Free energy of a sixteen-vertex model on the square lattice

Each edge of the infinite square lattice is empty (0) or carries a bond (1). A vertex has Boltzmann weight 1 with two bonds in line; 3 with two bonds at a right angle or four bonds; and is otherwise forbidden. Bound κ = lim Z^(1/N), where Z sums these weights on a rectangle of N vertices, with the outgoing edges free. The free energy per vertex is −kT ln κ.

Bounds are rounded outwards (lower ones down, upper ones up), and the gaps between them come from the printed numbers.

Let λₙ and μₙ be the growth factors of Z per row on an open strip and on a cylinder, with rows of n vertices. Building Z column by column instead uses a matrix S that is symmetric, because the weights are mirror symmetric. Rayleigh's principle for S, with half of a strip as trial vector, gives κ^(n−m) ≥ λₙ/λₘ for even m < n, and tr Sⁿ gives κⁿ ≤ μₙ for even n (Calkin–Wilf).

Each growth factor is the top eigenvalue of a transfer matrix T, in which a row stands for the n edges that lead to the next. Rows equivalent under spatial symmetry form one class. Entry (i, j) sums the weights of all rows of class j that can follow one of class i. Rows that are forbidden, or that nothing can follow, are left out.

With no vertices a row is one free edge, so λ₀ = 2.
Strip of 1, on 0, 1: T = [1 6; 6 4], so λ₁ = (5 + 3√17)/2 ≈ 8.6847.
Strip of 2, on 00, 01, 11: T = [1 6 18; 3 21 12; 18 24 10] has the characteristic factor x³ − 32x² − 389x + 4470, so λ₂ ≈ 39.032.
Cylinder of 2, joined both ways round, on 00, 01, 11: T = [1 0 18; 0 21 0; 18 0 10] has the characteristic factor x² − 11x − 314, so μ₂ = (11 + 9√17)/2 ≈ 24.054.
Strip of 3, on 000, 001, 010, 011, 101, 111: T = [1 6 0 18 9 54; 3 12 9 57 9 36; 0 18 3 18 54 36; 9 57 9 45 36 30; 9 18 54 72 9 18; 54 72 36 60 18 28] maps (3, 4, 4, 5, 5, 7) to (540, 675, 696, 906, 846, 1180), so 1180/7 ≤ λ₃ ≤ 906/5. Numerically, λ₃ ≈ 173.38.
Cylinder of 3, on 000, 001, 011, 111: T = [1 0 27 0; 0 21 0 36; 9 0 81 0; 0 108 0 28] has the characteristic factor x² − 49x − 3300, so μ₃ = (49 + √15601)/2 ≈ 86.952.
Strip of 4, on 0000, 0001, 0010, 0011, 0101, 0110, 0111, 1001, 1011, 1111: T = [1 6 0 18 0 9 54 9 54 162; 3 12 9 30 27 27 189 9 36 108; 0 9 12 36 36 0 36 27 189 108; 9 30 36 171 54 9 111 9 135 90; 0 27 36 54 171 27 117 27 135 54; 9 54 0 18 54 9 54 162 216 90; 27 189 36 111 117 27 117 108 144 84; 9 18 54 18 54 162 216 9 18 90; 27 36 189 135 135 108 144 9 117 36; 162 216 216 180 108 90 168 90 72 82] maps (18, 23, 23, 30, 29, 31, 40, 30, 38, 53) to (14043, 17979, 17763, 23265, 22347, 23787, 31065, 23310, 29358, 40676), so 23787/31 ≤ λ₄ ≤ 17979/23. Numerically, λ₄ ≈ 773.28.
Cylinder of 4, on 0000, 0001, 0011, 0101, 0111, 1111: T = [1 0 36 0 0 162; 0 21 0 0 225 0; 9 0 189 54 0 90; 0 0 108 171 0 54; 0 225 0 0 261 0; 162 0 360 108 0 82] has the characteristic factor x⁴ − 443x³ − 8351x² + 10833471x − 554652846, so μ₄ ≈ 406.17.

Each eigenvalue lies between a Rayleigh quotient and the largest ratio (Tv)ᵢ/vᵢ of a positive vector (Collatz–Wielandt), and what follows uses those enclosures unrounded, or the exact values. The table skips some odd n, takes the best m, and gives the least gap so far in ln κ over the estimated entropy, Δ ≈ 0.508 per vertex.
n | m | κ ≥ | κ ≤ | gap/Δ | time
1 | 0 | 4.3423 | – | – | <0.01 s
2 | 0 | 4.4176 | 4.9045 | 21% | <0.01 s
3 | 2 | 4.4420 | – | 19% | <0.01 s
4 | 2 | 4.4509 | 4.4893 | 1.7% | <0.01 s
5 | 4 | 4.4537 | – | 1.6% | <0.01 s
6 | 4 | 4.4548 | 4.4586 | 0.17% | <0.01 s
8 | 6 | 4.45529 | 4.45573 | 0.019% | <0.01 s
10 | 8 | 4.455347 | 4.455407 | 0.0027% | 0.01 s
12 | 10 | 4.4553540 | 4.4553631 | 0.00040% | 0.04 s
14 | 12 | 4.4553547 | 4.4553563 | 7.1×10⁻⁵% | 0.2 s
16 | 14 | 4.45535486 | 4.45535514 | 1.2×10⁻⁵% | 0.9 s

Parity matters here: λ₂/λ₁ = 4.494 exceeds κ and μ₃^(1/3) = 4.430 is below κ. The trial vector may also weight the states 0, 1 along each side of the strip: (3, 4) lifts √(λ₂/λ₀) from 4.41769 to 4.45484, and (3, 4) lifts √(λ₄/λ₂) from 4.450983 to 4.455319.

Altogether 1.494106712 ≤ ln κ ≤ 1.494106775. With all weights raised to the powers 1 ∓ 0.001, μ₁₆ gives κ ≤ 4.45096648 and κ ≤ 4.45974867. As ln κ is convex in that power, chords to κ ≥ 4.45535486 bound its slope, the mean log weight per vertex: 0.98545 ≤ ⟨ln w⟩ ≤ 0.98571. So the entropy has 0.50839 ≤ ln κ − ⟨ln w⟩ ≤ 0.50866.